Contact forces on a line: energy bounds for AAAAABB with masses 1 : 6

Particles on a continuous line, at zero total momentum, have H = Σpᵢ²/2mᵢ − Σgᵢⱼ δ(xᵢ − xⱼ), with ħ = 1, masses m_A = 1 and m_B = 6, and couplings g_AA = 2, g_AB = 4 and g_BB = 3. Like particles are bosons. Bound the bottom E of the spectrum of AAAAABB, and test its stability.

Bounds given as decimals are rounded outwards (lower ones down, upper ones up), and decimal values of ε down. Percentages come from the printed numbers.

Pairs. If the kinetic energy is shared out as Σaᵢⱼpᵢⱼ², with pᵢⱼ conjugate to xᵢ − xⱼ, each attractive pair contributes at least −g²/4a. With μ the reduced mass, the naive a = 1/(12μ) drops the pairs' overall motion, and Hall and Post's a = (mᵢ + mⱼ)/(2μΣm) does not. Their optimized version also mixes spectators' momenta into each pᵢⱼ (particles are numbered alphabetically). Percentages are gaps to the best upper bound, relative to its size.
The attractive pairs AA, AB and BB get a = (1/6, 7/72, 1/36) and E ≥ 10 × (−6) + 10 × (−288/7) − 81 = −3867/7 (160%), or a = (2/17, 49/204, 2/17) and E ≥ 10 × (−17/2) + 10 × (−816/49) − 153/8 ≥ −270.7 (27%). With p₁₂ = (p₁ − p₂)/2, p₁₆ = (p₁ − p₆)/2 − (1/3)(p₂ + p₃ + p₄ + p₅ + p₇) and p₆₇ = (p₆ − p₇)/2, the shares can be a = (0.14814, 0.22666, 0.10370), rounded down, and E ≥ −265.7 (25%).

Orderings. Cut space into the orderings of the particles, and split each contact's g into shares y and y′ for the two orderings that meet there. In one ordering, give the particles numbers u that step up by y from left to right. Completing the squares |∂ᵢΨ + 2mᵢuᵢΨ|², with Σmu shifted to 0, absorbs those shares and leaves the energy ε = −2[Σmu² − (Σmu)²/Σm], so E ≥ min ε. One choice is y = g/2. Another is Barta's, 2mᵢuᵢ = −∂ᵢ ln ψ for ψ = exp(−Σκᵢⱼ|xᵢ − xⱼ|) with κ = μg, and then ε is ψ's local energy. Mirror images are counted together.
Here κ = 1 (AA), 24/7 (AB) and 9 (BB).
ordering | ε for y = g/2 | 2mu from ψ | its ε
AAAAABB | −3277/17 | −76/7, −62/7, −48/7, −34/7, −20/7, 57/7, 183/7 | −19603/98
AAAABAB | −4948/17 | −76/7, −62/7, −48/7, −34/7, 9/7, 4, 183/7 | −19459/98
AAAABBA | −2707/17 | −76/7, −62/7, −48/7, −34/7, 9/7, 135/7, 76/7 | −21907/98
AAABAAB | −5176/17 | −76/7, −62/7, −48/7, −39/7, 2, 4, 183/7 | −2677/14
AAABABA | −4552/17 | −76/7, −62/7, −48/7, −39/7, 2, 135/7, 76/7 | −21187/98
AAABBAA | −2422/17 | −76/7, −62/7, −48/7, −39/7, 87/7, 62/7, 76/7 | −23059/98
AABAAAB | −5572/17 | −76/7, −62/7, −87/7, 0, 2, 4, 183/7 | −17443/98
AABAABA | −4912/17 | −76/7, −62/7, −87/7, 0, 2, 135/7, 76/7 | −19891/98
AABABAA | −260 | −76/7, −62/7, −87/7, 0, 87/7, 62/7, 76/7 | −3109/14
ABAAAAB | −6136/17 | −76/7, −135/7, −2, 0, 2, 4, 183/7 | −15571/98
ABAAABA | −320 | −76/7, −135/7, −2, 0, 2, 135/7, 76/7 | −18019/98
BAAAAAB | −404 | −183/7, −4, −2, 0, 2, 4, 183/7 | −13123/98
Halving is limited by BAAAAAB, where u = (0, 2, 3, 4, 5, 6, 8) and E ≥ −2[474 − 68²/17] = −404 (90%). Barta's choice is limited by AAABBAA, and gives E ≥ −23059/98 (11%).

Best shares. Maximizing min ε, with y + y′ ≥ g at each contact, is a convex problem, whose solution is rounded here. The last column compares its multipliers with the orderings' probabilities in the best one-term trial state, each rounded so that they add up to 1.
ordering | y | ε | probability
AAAAABB | 1, 1, 1, 1, 2.296, 1.5 | −213.3 | 0.048 / 0.050
AAAABAB | 1, 1, 1, 2.499, 1.704, 0.703 | −213.3 | 0.054 / 0.054
AAAABBA | 1, 1, 1, 2.545, 1.5, 3.297 | −213.3 | 0.157 / 0.152
AAABAAB | 1, 1, 2.712, 1.501, 1, 0.763 | −213.3 | 0.049 / 0.051
AAABABA | 1, 1, 2.745, 1.455, 0.954, 3.237 | −213.3 | 0.146 / 0.143
AAABBAA | 1, 1, 2.795, 1.5, 3.046, 1 | −213.3 | 0.253 / 0.241
AABAAAB | 1, 2.934, 1.288, 1, 1, 0.799 | −213.4 | 0.035 / 0.040
AABAABA | 1, 2.957, 1.255, 1, 1.009, 3.201 | −213.3 | 0.109 / 0.113
AABABAA | 1, 2.991, 1.205, 1.205, 2.991, 1 | −213.3 | 0.097 / 0.095
ABAAAAB | 3.162, 1.066, 1, 1, 1, 0.822 | −213.3 | 0.019 / 0.024
ABAAABA | 3.178, 1.043, 1, 1, 1.043, 3.178 | −213.3 | 0.030 / 0.033
BAAAAAB | 0.838, 1, 1, 1, 1, 0.838 | −213.4 | 0.003 / 0.004
So E ≥ −213.4, and with six decimals in y, E ≥ −213.26 (0.24%, 0.1 s).

Upper bounds. The state exp(−Σ c × gap between neighbours) is continuous if each rate c depends only on the two groups that the gap separates, and an ordering then has weight Π1/c, as does its mirror image.
Barta's ψ has c = 76/7 (A|AAAABB), 183/7 (B|AAAAAB), 138/7 (AA|AAABB), 211/7 (AB|AAAAB), 240/7 (BB|AAAAA), 186/7 (AAA|AABB), 225/7 (AAB|AAAB) and 220/7 (ABB|AAAA), and the weighted mean of its ε gives E ≤ −211.5. Rates (10, 28, 19, 32, 35, 26, 33, 31) give −212.00, and a sum of six such terms gives −212.75 (13 s).

Result. The same method bounds the fragments, whose energies are the break-up thresholds. For the whole cluster, −213.26 ≤ E ≤ −212.75. The thresholds obey E(AAAABB) ≥ −154.24, E(AAABB) + E(AA) ≥ −106.74, E(AAAAAB) ≥ −86.98 and E(AABB) + E(AAA) ≥ −70.78, and the rest are no lower than the last, so AAAAABB is stable by at least 58.